Bounds on the magnetization of the Hubbard model with exchange on the ladder with unequal legs at n = 1

Spin-½ electrons move on an infinite one-dimensional lattice with sites A and B in each cell. Each cell's bonds, with the far end's cell offset in brackets, are of three types:
  α (one leg): A–A(1), with t = 1, J = 1
  β (the other leg): B–B(1), with t = 0.7, J = 0.49
  γ (rungs): A–B, with t = 0.25, J = 0.06
Each site has three bonds.

  H = Σ_bonds [−t T_ij + J S_i·S_j] + Σ_sites (U/2) q_i²,

with T_ij = Σ_σ (c†_iσ c_jσ + h.c.), q_i = n_i − 1 and S_i the spin at i. Here U = 8. There is n = 1 electron per site. Let m be twice the total Sᶻ per site, and e(m) the lowest energy per site at that m. How large can m be in a ground state, with and without a field term −b m?

Bounds are rounded outwards (lower ones down, upper ones up), the lines' intercepts down, trial values Φ up and the exact e(1) in the safe direction. Percentages come from the printed numbers, and the percentage of saturation is rounded up.

Lower bounds come from Anderson's argument. In a symmetry-averaged state equivalent terms have equal means, so one cell of H − 2bSᶻ has the same mean as any cluster operator h with the same total coefficient for each type of term. That mean is at least the lowest level of h over all particle numbers. The coefficients are optimized on the sites A0 B0 A1 B1, and then on A0 A1 B1 A2 B2 A3 A4, there with T_ij and S_i·S_j allowed on further pairs, in 3 s a point. Sites are named by position, so B1 is site B of cell 1. Upper bounds are from matrix-product states of bond dimension up to 56. The gap between the two is given relative to the energy 0.554 that the lowest trial state gains over uncorrelated sites, filled at random so as to minimize just the on-site terms. These have energy 0.

At m = 1/4, with sites numbered from 1 as listed, the coefficients on four sites, at b = 0.896, round to
  h = −T_13 − 0.7 T_24 − 0.25(T_12 + T_34)/2 + S_1·S_3 + 0.49 S_2·S_4 + 0.06(S_1·S_2 + S_3·S_4)/2 + 4(q_1² + q_3²)/2 + 4(q_2² + q_4²)/2 − 1.792(Sᶻ_1 + Sᶻ_3)/2 − 1.792(Sᶻ_2 + Sᶻ_4)/2.
With 0, 1, 2, … electrons the lowest levels are about 8.00, 4.51, 1.41, −0.65, −2.262, −0.65, 1.41, 4.51, 8.00. The proved minimum gives e ≥ [−2.2618 + 0.896 × 0.5]/2 ≥ −0.907.

At m = 3/4, the coefficients on four sites, at b = 1.753, round to
  h = −T_13 − 0.7 T_24 − 0.25(T_12 + T_34)/2 + S_1·S_3 + 0.49 S_2·S_4 + 0.06(S_1·S_2 + S_3·S_4)/2 + 4(q_1² + q_3²)/2 + 4(q_2² + q_4²)/2 − 3.506(Sᶻ_1 + Sᶻ_3)/2 − 3.506(Sᶻ_2 + Sᶻ_4)/2.
The levels are about 8.00, 4.08, 0.55, −1.53, −3.119, −1.53, 0.55, 4.08, 8.00. The proved minimum gives e ≥ [−3.1188 + 1.753 × 1.5]/2 ≥ −0.245.

The table's other lower bounds, including all those on 7 sites, come from separate certificates that are not shown. Unless stated otherwise, what follows uses the better lower bound in each row. Full polarization is m = 1. Each certificate holds at every m, as a line of slope b below e(m).
m | lower bound, 4 sites | lower bound, 7 sites | upper bound | gap | the better bound's line
0 | −1.131 | −0.776 | −0.554 | 40% | −0.776 + 0.001m
1/4 | −0.907 | −0.623 | −0.494 | 23% | −0.849 + 0.902m
1/3 | −0.833 | −0.548 | −0.453 | 17% | −0.85 + 0.904m
1/2 | −0.683 | −0.397 | −0.350 | 8.5% | −0.85 + 0.906m
2/3 | −0.391 | −0.244 | −0.228 | 2.9% | −0.902 + 0.987m
3/4 | −0.245 | −0.155 | −0.143 | 2.2% | −1.017 + 1.149m
The fully polarized state is a single product state, with e(1) = 31/160 exactly.

Without a field, no line may lie above a trial energy at the ground state's m. Here the state with m = 0 reaches −0.554, so m ≤ (−0.554 + 0.850)/0.906 ≤ 0.33. That is 33% of saturation at most. By convexity and spin reversal e(0) is the minimum, so full polarization costs at least 0.193 + 0.554 = 0.747 and at most 0.194 + 0.776 = 0.97 per site. To beat the state with m = 3/4, saturation needs b ≥ (0.193 + 0.143)/0.25 ≥ 1.344.

In a field, m minimizes e − bm. A line a + sm and a trial value Φ of e − bm then require a + (s − b)m ≤ Φ.
  At b = 0.2 the state with m = 0 reaches −0.554, so m ≤ (−0.554 + 0.850)/(0.906 − 0.2) ≤ 0.42.
  At b = 0.5 the state with m = 1/3 reaches −0.619, so m ≤ (−0.619 + 0.850)/(0.906 − 0.5) ≤ 0.57.
  At b = 0.7 the state with m = 1/2 reaches −0.700, so m ≤ (−0.700 + 0.902)/(0.987 − 0.7) ≤ 0.71.
  At b = 0.9 the state with m = 2/3 reaches −0.828, so m ≥ (−0.828 + 0.776)/(0.001 − 0.9) ≥ 0.05 and m ≤ (−0.828 + 1.017)/(1.149 − 0.9) ≤ 0.76.

Convexity also brackets the field that holds a given m between chords (lower limits under 0.01 are left out):
  m = 1/4: b ≤ (−0.228 + 0.623)/(5/12) ≤ 0.95
  m = 1/3: b ≥ (−0.548 + 0.554)/(1/3) ≥ 0.01 and b ≤ (−0.228 + 0.548)/(1/3) ≤ 0.96
  m = 1/2: b ≥ (−0.397 + 0.494)/0.25 ≥ 0.38 and b ≤ (−0.228 + 0.397)/(1/6) ≤ 1.02
  m = 2/3: b ≥ (−0.244 + 0.350)/(1/6) ≥ 0.63 and b ≤ (−0.143 + 0.244)/(1/12) ≤ 1.22
  m = 3/4: b ≥ (−0.155 + 0.228)/(1/12) ≥ 0.87 and b ≤ (0.194 + 0.155)/0.25 ≤ 1.40